Delsarte–Yudin bounds for 31 axes on ℝP² with the Gaussian core exp(−15r²)

N = 31 undirected axes in ℝ³ act as classical particles. Two at an angle θ have the distance r = sin θ. The energy E sums exp(−15r²) over all 465 pairs, and E₀ is its minimum.

Bounds are rounded outwards (lower ones down, upper ones up). Gaps come from the printed bounds, and shares of the gap are rounded so that they add up.

With t = cos²θ, a pair has f(t) = exp(15t − 15). The zonal polynomials of ℝP² are P₁ = (3t − 1)/2, P₂ = (35t² − 30t + 3)/8, P₃ = (231t³ − 315t² + 105t − 5)/16, P₄ = (6435t⁴ − 12012t³ + 6930t² − 1260t + 35)/128, P₅ = (46189t⁵ − 109395t⁴ + 90090t³ − 30030t² + 3465t − 63)/256, P₆ = (676039t⁶ − 1939938t⁵ + 2078505t⁴ − 1021020t³ + 225225t² − 18018t + 231)/1024, … By the addition theorem, each structure factor S_k = 1 + (2/31) Σ_pairs P_k(t) is a sum of squares. For h = Σ c_k P_k,
E = 480.5 c₀ − 15.5 h(1) + Σ_pairs (f − h) + 15.5 Σ_(k≥1) c_k S_k,
so E₀ ≥ 480.5 c₀ − 15.5 h(1) if h ≤ f and c₁, c₂, … ≥ 0.

Where should h touch f? The uniform moments are ⟨t^j⟩ = 1/3, 1/5, 1/7, 1/9, 1/11, 1/13, 1/15, … If S₁ to S_m vanished, a particle's 30 partners would have Σ t^j = 31⟨t^j⟩ − 1 = 28/3, 26/5, 24/7, 22/9, 20/11, 18/13, 16/15, … up to j = m. Rule m, the Gauss or Radau quadrature for these sums, puts w partners at each root t of a polynomial. As f's derivatives are nonnegative, its Hermite interpolant there is an h ≤ f. Each has c_k ≥ 0, and proves E₀ ≥ 15.5 Σ w f. The last column is the rule's own 1 + Σ w P_(m+1)(t), which no real configuration can make negative. All entries are calculated from the unrounded t and w.
m | polynomial | t (w) | f(t) | lower bound | S_(m+1)
1 | 45t − 14 | 0.311 (30) | 3.253×10⁻⁵ | 0.01 | −10
2 | t(70t − 39) | 0 (13.25), 0.557 (16.75) | 3.059×10⁻⁷, 0.001303 | 0.33 | −7.7
3 | 875t² − 690t + 63 | 0.105 (19.32), 0.683 (10.68) | 1.486×10⁻⁶, 0.008632 | 1.42 | −5.8
4 | t(1323t² − 1330t + 255) | 0 (8.3), 0.258 (14.07), 0.747 (7.63) | 3.059×10⁻⁷, 1.464×10⁻⁵, 0.02262 | 2.679 | −3.9
5 | 1848t³ − 2205t² + 630t − 25 | 0.047 (13.23), 0.369 (10.59), 0.777 (6.18) | 6.206×10⁻⁷, 7.793×10⁻⁵, 0.03509 | 3.371 | −1.4
6 | t(2145t³ − 2772t² + 945t − 70) | 0 (4.86), 0.102 (10.16), 0.407 (9.14), 0.783 (5.84) | 3.059×10⁻⁷, 1.421×10⁻⁶, 0.0001375, 0.03842 | 3.497 | 3.5
At m = 7, 19305t⁴ − 12012t³ − 6930t² + 3780t − 175 has a root outside (0, 1). Rule 6 has S₈ = 5.1, S₉ = −4.1, S₁₀ = 2.0, S₁₁ = −0.068, S₁₂ = 1.2.

For an explicit h of degree 5, round the nodes to 0.05, 0.05, 0.37, 0.37, 0.78, 0.78 (doubled where h is tangent). Calculated unrounded and shown to 5 decimals (or to one digit where that would give 0), f's divided differences are
order 0: 6×10⁻⁷, 6×10⁻⁷, 0.00008, 0.00008, 0.03688, 0.03688
order 1: 0.00001, 0.00024, 0.00118, 0.08977, 0.55325
order 2: 0.00073, 0.00293, 0.21607, 1.13044
order 3: 0.00686, 0.29197, 2.23018
order 4: 0.39056, 2.65509
order 5: 3.10208
h = 6×10⁻⁷ + 0.00001(t − 0.05) + 0.00073(t − 0.05)² + 0.00686(t − 0.05)²(t − 0.37) + 0.39056(t − 0.05)²(t − 0.37)² + 3.10208(t − 0.05)²(t − 0.37)²(t − 0.78)
= −0.0007 + 0.0328t − 0.4837t² + 2.37325t³ − 4.63481t⁴ + 3.10208t⁵
= 0.01956 + 0.08758 P₁ + 0.11467 P₂ + 0.09597 P₃ + 0.05395 P₄ + 0.01719 P₅.
Here f − h = (t − 0.05)²(t − 0.37)²(t − 0.78)² f⁽⁶⁾(ξ)/720 ≥ 0, h(1) = 0.3889 and E₀ ≥ 3.37.

Rule 6 violates S₉ ≥ 0. Linear programs go further, with h ≤ f proved in interval arithmetic.
degree | k > 6 held at S_k ≈ 0 | nearest shells t (w) with w ≥ 0.01, uncertified | lower bound | next S_k ≤ −0.002 (k ≤ 22) | seconds
9 | 9 | 0.153 (6.89), 0.419 (8.44), 0.784 (5.78) | 3.512 | S₁₀ = −3.0 | 0.07
10 | 9, 10 | 0.259 (5.07), 0.444 (6.63), 0.785 (5.7) | 3.5274 | S₁₁ = −1.9 | 0.07
11 | 9, 10, 11 | 0.328 (6.25), 0.479 (4.24), 0.786 (5.64) | 3.5365 | S₁₂ = −0.22 | 0.07
12 | 9, 10, 11, 12 | 0.334 (6.36), 0.483 (3.99), 0.786 (5.64) | 3.5371 | S₁₇ = −1.1 | 0.1
22 | 9, 10, 11, 12, 17, 18 | 0.336 (6.35), 0.483 (3.95), 0.786 (5.63) | 3.5371 | – | 0.1

The best of 1000 numerical descents has, numerically, the point group C2h, 18 kinds of site and the Delaunay coordinations 5 (×7), 6 (×23), 7 (×1), with t from 5×10⁻⁵ to 0.823. Its verified energy gives 3.5371 ≤ E₀ ≤ 3.6180. Relative to the upper bound, the gap is 100% at degree 1, 91% at 2, 61% at 3, 26% at 4, 6.8% at 5, 3.3% at 6, 2.9% at 9, 2.5% at 10, 2.3% at 11, 2.2% at 12 and 2.2% at 22.

Of the remaining gap of 0.0809, Σ (f − h) supplies 40.2% (all shares are uncertified, and from unrounded values). Here the trial's pairs are assigned to the relaxed optimum's nearest shell in t:
r | partners, relaxed | partners, trial | share of gap
0.463 | 5.63 | 5.81 | 38.1%
0.719 | 3.95 | 3.48 | 1.7%
0.815 | 6.35 | 6.9 | 0.4%
0.930 | 2.34 | 2.06 | under 0.1%
0.954 | 4.56 | 4.32 | under 0.1%
0.989 | 6.21 | 5.1 | under 0.1%
1.000 | 0.96 | 2.32 | under 0.1%
The S_k supply 59.8%, with 13.3% from those that the next table leaves out. Forbidding P_k at degree 22 adds the last column to the relative gap. A 0 means zero within the solvers' tolerance.
k | c_k | relaxed S_k | trial S_k | share of gap | loss
1 | 0.102 | 0 | 0.00027 | 0.5% | 98%
2 | 0.135 | 0 | 0.00032 | 0.8% | 96%
4 | 0.0741 | 0 | 0.0034 | 4.9% | 48%
5 | 0.0330 | 0 | 0.016 | 10.0% | 20%
6 | 0.00844 | 0 | 0.12 | 18.7% | 3.4%
7 | 0 | 4.4 | 4.4 | 0% | 0
8 | 0 | 2.0 | 1.4 | 0% | 0
9 | 0.00146 | 0 | 0.12 | 3.4% | 0.74%
10 | 0.00161 | 0 | 0.27 | 8.2% | 0.52%

No slack term can exceed the gap, so a ground state has every r ≥ 0.28 (by interval bounds on the last f − h; the trial's least is 0.420) and S₁ ≤ 0.0809/(15.5c₁) ≤ 0.052.